Lower bounds from smaller clusters, for p p μ⁺ K⁻ K⁻

Five point charges move in continuous three-dimensional space, with H = Σ pᵢ²/2mᵢ + Σᵢ<ⱼ qᵢqⱼ/rᵢⱼ and ħ = 1. Particles 1 to 5 are p, p, K⁻, K⁻, μ⁺, with charges +1, +1, −1, −1, +1 and masses 8.88, 8.88, 4.672, 4.672, 1 in muon masses, so that energies are in muonic hartree. Only Coulomb forces act, and nothing decays. E is the bottom of the spectrum, at zero total momentum, with identical particles symmetric in space. Labels such as 13 name groups of particles. Bound E by splitting H.

Bounds are rounded outwards (lower ones down, upper ones up). Gaps, and percentages of them, come from the printed numbers.

If H is split into pieces, E is at least the sum of their ground energies. An attraction −g/r with kinetic energy νk²/2, where the momentum k is conjugate to the separation, has the ground energy −g²/(2ν). An isolated pair has ν = 1/mᵢ + 1/mⱼ:
attracting pairs | g | ν | energy alone
13, 14, 23, 24 | 1 | 1/8.88 + 1/4.672 | −1.531
35, 45 | 1 | 1/4.672 + 1 | −0.4118

Drop the repulsions (12, 15, 25, 34) and divide each particle's kinetic energy equally among its attractions. Rounded down, the pairs get ν₁₃ = ν₁₄ = ν₂₃ = ν₂₄ = 0.1276; ν₃₅ = ν₄₅ = 0.5713, so E ≥ −½[4 × 1/0.1276 + 2 × 1/0.5713] ≥ −17.425. Better, particle 1 gives 0.5 to 13 and 0.5 to 14; 2 gives 0.5 to 23 and 0.5 to 24; 3 gives 0.5 to 13 and 0.5 to 23; 4 gives 0.5 to 14 and 0.5 to 24; 5 gives 0.5 to 35 and 0.5 to 45. Then ν₁₃ = ν₁₄ = ν₂₃ = ν₂₄ = 0.1633; ν₃₅ = ν₄₅ = 0.5, and E ≥ −½[4 × 1/0.1633 + 2 × 1/0.5] ≥ −14.248.

At zero total momentum p₁ can be eliminated, and any combination Σcₙpₙ with cⱼ − cᵢ = 1 (and c₁ = 0) is conjugate to the separation of i and j. A semidefinite program picks
k₁₃ = 0.493p₂ + p₃ + 0.33p₄ + 0.474p₅, ν₁₃ = 0.231
k₁₄ = 0.493p₂ + 0.33p₃ + p₄ + 0.474p₅, ν₁₄ = 0.231
k₂₃ = −0.493p₂ + 0.507p₃ − 0.163p₄ − 0.019p₅, ν₂₃ = 0.231
k₂₄ = −0.493p₂ − 0.163p₃ + 0.507p₄ − 0.019p₅, ν₂₄ = 0.231
k₃₅ = −0.08p₃ + 0.022p₄ + 0.92p₅, ν₃₅ = 0.595
k₄₅ = 0.022p₃ − 0.08p₄ + 0.92p₅, ν₄₅ = 0.595
To three decimals, Σνk² is 0.225p₂² + 0.326p₃² + 0.326p₄² + 1.111p₅² + 0.225p₂·p₃ + 0.225p₂·p₄ + 0.225p₂·p₅ + 0.224p₃·p₄ + 0.225p₃·p₅ + 0.225p₄·p₅, and twice the kinetic energy is 0.225p₂² + 0.327p₃² + 0.327p₄² + 1.113p₅² + 0.225p₂·p₃ + 0.225p₂·p₄ + 0.225p₂·p₅ + 0.225p₃·p₄ + 0.225p₃·p₅ + 0.225p₄·p₅. Unrounded, the latter minus the former is positive semidefinite. So E ≥ −½[4 × 1/0.231 + 2 × 1/0.595] ≥ −10.339.

A triple can also keep part of a repulsion. Each takes a positive part of the kinetic form, which fixes its three ν (rounded here, with their shares of the isolated values; the rest of each is spent in triples that lack that pair). Its energy is at least inf (hφ)/φ for its Hamiltonian h and any φ > 0 (Barta). Here log φ is a polynomial of 255 terms in compactified distances, and Bernstein expansions verify the infimum. With optimized shares:
134 (and likewise 234): potential −0.41/r₁₃ − 0.41/r₁₄ + 0.5/r₃₄, with ν₁₃ = 0.1214 (37%), ν₁₄ = 0.1214 (37%), ν₃₄ = 0.0003 (0.070%). Its pair 13 alone would have −0.6923, and the triple is above −0.6965.
123 (and likewise 124): potential −0.41/r₁₃ − 0.41/r₂₃ + 0.5/r₁₂, with ν₁₃ = 0.1305 (40%), ν₂₃ = 0.1305 (40%), ν₁₂ = 0.0003 (0.13%). Its pair 13 alone would have −0.6441, and the triple is above −0.6477.
135 (and likewise 145, 235, 245): potential −0.18/r₁₃ − 0.5/r₃₅ + 0.5/r₁₅, with ν₁₃ = 0.05059 (15%), ν₃₅ = 0.39036 (32%), ν₁₅ = 0.15989 (14%). Its pair 13 alone would have −0.3202, and the triple is above −0.3242.
No attraction goes to 345. So E ≥ −2 × 0.6965 − 2 × 0.6477 − 4 × 0.3242 ≥ −3.986.

From above, 300 correlated Gaussians give E ≤ −3.172, in ball arithmetic. Relative to that energy:
pieces | E ≥ | gap | seconds
pairs, equal shares | −17.425 | 449% | –
pairs, tuned shares | −14.248 | 349% | –
pairs, mixed momenta | −10.339 | 226% | 0.02
triples | −3.986 | 26% | 71
Thus −3.986 ≤ E ≤ −3.172, from the row for triples. Triples close 89% of the gap that pairs leave.

The rest is uncertified. The triples' own trial energies add up to −3.954, so up to about 3.9% of their gap comes from bounding them, and the rest from the splitting. With the repulsions dropped, the best triples would give about −9.97. In the Gaussian state the repulsion is 1.41 (12), 0.0147 (15, 25) and 1.36 (34), or 39% of the pairs' gap of 7.167. Each triple's mean in that state exceeds its bound. The last column is the loss, relative to |E|, of the best splitting without that triple and its copies.
triple | mean | excess, over all copies | loss without it
134 (×2) | −0.5662 | 0.2606 | 46%
123 (×2) | −0.5419 | 0.2116 | 58%
135 (×4) | −0.2392 | 0.3400 | 34%

The relaxations' optimal ⟨1/r⟩, beside the Gaussian state's:
pairs | coupling | pairs' optimum | triples' optimum | Gaussians
12 | +1 | dropped | 0.43 | 1.41
13, 14, 23, 24 | −1 | 4.33 | 1.8 | 2.28
15, 25 | +1 | dropped | not resolved | 0.00736
34 | +1 | dropped | 0.24 | 1.36
35, 45 | −1 | 1.68 | 0.63 | 0.00736